Critical couplings of the finite-range well (1 − r⁴)/r in two dimensions, from Birman–Schwinger traces

In the continuum in two dimensions, H = −∇² − g v(r) (ħ = 1, mass ½), with v(r) = (1 − r⁴)/r for r < 1 and v = 0 beyond. Bound states with |m| = 1 appear at couplings g₁ < g₂ < …. Bound the first two from the sums Tₙ = Σⱼ gⱼ⁻ⁿ, then repeat for |m| = 2 and for |m| = 3.

Bounds are rounded outwards (lower ones down, upper ones up). Percentages come from the printed numbers.

At zero energy the radial function is r f, with f″ + 3f′/r = −g v f and f(0) = 1. It joins 1/r at r = 1 when the Jost function D(g) = f(1) + f′(1)/2 vanishes. In f = Σ(−g)ⁿfₙ, with f₀ = 1, the step from v fₙ to fₙ₊₁ turns r^p into r^(p+2)/((p + 2)(p + 4)). With D = Σ(−g)ⁿdₙ, so that dₙ₊₁ = ∫₀¹ r v fₙ dr/2:

v f₀ = 1/r − r³
f₁ = r/3 − r⁵/35
d₁ = 1/2 − 1/10 = 2/5 = 0.4
v f₁ = 1/3 − 38r⁴/105 + r⁸/35
f₂ = r²/24 − 19r⁶/2520 + r¹⁰/4200
d₂ = 1/12 − 19/630 + 1/700 = 86/1575 ≈ 0.05460317
v f₂ = r/24 − 31r⁵/630 + 7r⁹/900 − r¹³/4200
f₃ = r³/360 − 31r⁷/39690 + 7r¹¹/128700 − r¹⁵/1071000
d₃ = 1/144 − 31/8820 + 7/19800 − 1/126000 = 9157/2425500 ≈ 0.003775304
d₄ ≈ 0.0001578999, d₅ ≈ 4.427534×10⁻⁶, d₆ ≈ 8.904221×10⁻⁸

Decimals are shown rounded, and later steps use unrounded values. D is the determinant Π(1 − g/gⱼ) of a positive kernel, so T₁ = d₁, T₂ = d₁T₁ − 2d₂, and so on by Newton's identities:

T₂ = 4/25 − 172/1575 = 16/315 ≈ 0.05079365
T₃ = 32/1575 − 172/7875 + 9157/808500 = 317/32340 ≈ 0.009802103
T₄ = 317/80850 − 1376/496125 + 9157/6063750 − 731289173/1157836680000 = 1705909/842063040 ≈ 0.002025869
T₅ ≈ 0.0004258607, T₆ ≈ 0.00008994778

Positivity means Tₙ^(−1/n) < g₁ < Tₙ₋₁/Tₙ. By Bonferroni's inequalities, the first zero of D cut off at order n is a lower bound for odd n and an upper one for even n. A validated node count gives 4.724970 < g₁ < 4.724971, and brackets give each printed bound's relative error, from the middle of that interval.

n | Tₙ^(−1/n) | Tₙ₋₁/Tₙ | zero at order n
1 | 2.50 (47%) | none | 2.50 (47%)
2 | 4.43 (6.2%) | 7.88 (67%) | none
3 | 4.672 (1.1%) | 5.19 (9.8%) | 4.22 (11%)
4 | 4.713 (0.25%) | 4.84 (2.4%) | 4.87 (3.1%)
5 | 4.7222 (0.059%) | 4.758 (0.70%) | 4.713 (0.25%)
6 | 4.72427 (0.015%) | 4.7346 (0.20%) | 4.72581 (0.018%)

Four traces also define a 2×2 Ritz problem, (T₁ − gT₂)(T₃ − gT₄) = (T₂ − gT₃)², or g² − 45.81539g + 196.6038 = 0. Its roots G₁ ≈ 4.79254 and G₂ ≈ 41.023 give g₁ ≤ 4.793, 1.7 times closer than T₃/T₄, and g₂ ≤ 41.1. Taking G₂⁻⁴ ≈ 3.53×10⁻⁷ out of T₄ raises that trace's bound from 4.71353 to g₁ ≥ 4.71374, which removes 1.8% of its error. Taking G₁⁻² ≈ 0.043538 out of T₂ gives g₂ ≥ 11.7, which is 23% below the node count's g₂ ≈ 15.277.

For |m| = 2, the divisor is (p + 2)(p + 6) and D = f(1) + f′(1)/4:
v f₀ = 1/r − r³
f₁ = r/5 − r⁵/45
d₁ = 1/4 − 1/20 = 1/5 = 0.2
v f₁ = 1/5 − 2r⁴/9 + r⁸/45
f₂ = r²/60 − r⁶/270 + r¹⁰/6300
d₂ = 1/40 − 1/108 + 1/1800 = 11/675 ≈ 0.01629630
v f₂ = r/60 − 11r⁵/540 + 73r⁹/18900 − r¹³/6300
f₃ = r³/1260 − r⁷/3780 + 73r¹¹/3118500 − r¹⁵/1795500
d₃ = 1/720 − 11/15120 + 73/831600 − 1/378000 = 194/259875 ≈ 0.0007465127
d₄ ≈ 0.00002216604
T₂ = 1/25 − 22/675 = 1/135 ≈ 0.007407407
T₃ = 1/675 − 11/3375 + 194/86625 = 8/17325 ≈ 0.0004617605
T₄ = 8/86625 − 11/91125 + 194/1299375 − 315209/3555090000 = 6259/193914000 ≈ 0.00003227720
Then g² − 117.3279g + 1449.009 = 0, so 13.26 ≤ g₁ ≤ 14.03 and, from T₃, 21.5 ≤ g₂ ≤ 103.4.

For |m| = 3, the divisor is (p + 2)(p + 8) and D = f(1) + f′(1)/6:
v f₀ = 1/r − r³
f₁ = r/7 − r⁵/55
d₁ = 1/6 − 1/30 = 2/15 ≈ 0.1333333
v f₁ = 1/7 − 62r⁴/385 + r⁸/55
f₂ = r²/112 − 31r⁶/13860 + r¹⁰/8800
d₂ = 1/84 − 31/6930 + 1/3300 = 134/17325 ≈ 0.007734488
d₃ = 84697/320166000, d₄ ≈ 6.080171×10⁻⁶
T₂ = 4/225 − 268/17325 = 8/3465 ≈ 0.002308802
T₃ = 16/51975 − 268/259875 + 84697/106722000 = 899/12806640 ≈ 0.00007019796
T₄ ≈ 9.359728×10⁻⁶ − 0.00001785740 + 0.00003527212 − 0.00002432069 ≈ 2.453758×10⁻⁶
Then g² − 223.8604g + 5463.350 = 0, so 25.26 ≤ g₁ ≤ 27.9 and, from T₃, 34.6 ≤ g₂ ≤ 196.

In these two cases node counts give g₁ ≈ 13.417 and 25.876, and g₂ ≈ 29.905 and 48.313, so g₂/g₁ goes from 3.23 to 2.23 and 1.87. Bargmann's 1/T₁ now falls short of g₁ by 63% and 71%, and T₂^(−1/2) by 13% and 20%. These intervals don't order the second |m| = 1 level and the first |m| = 3 level, which the node count puts at g ≈ 15.277 and 25.876.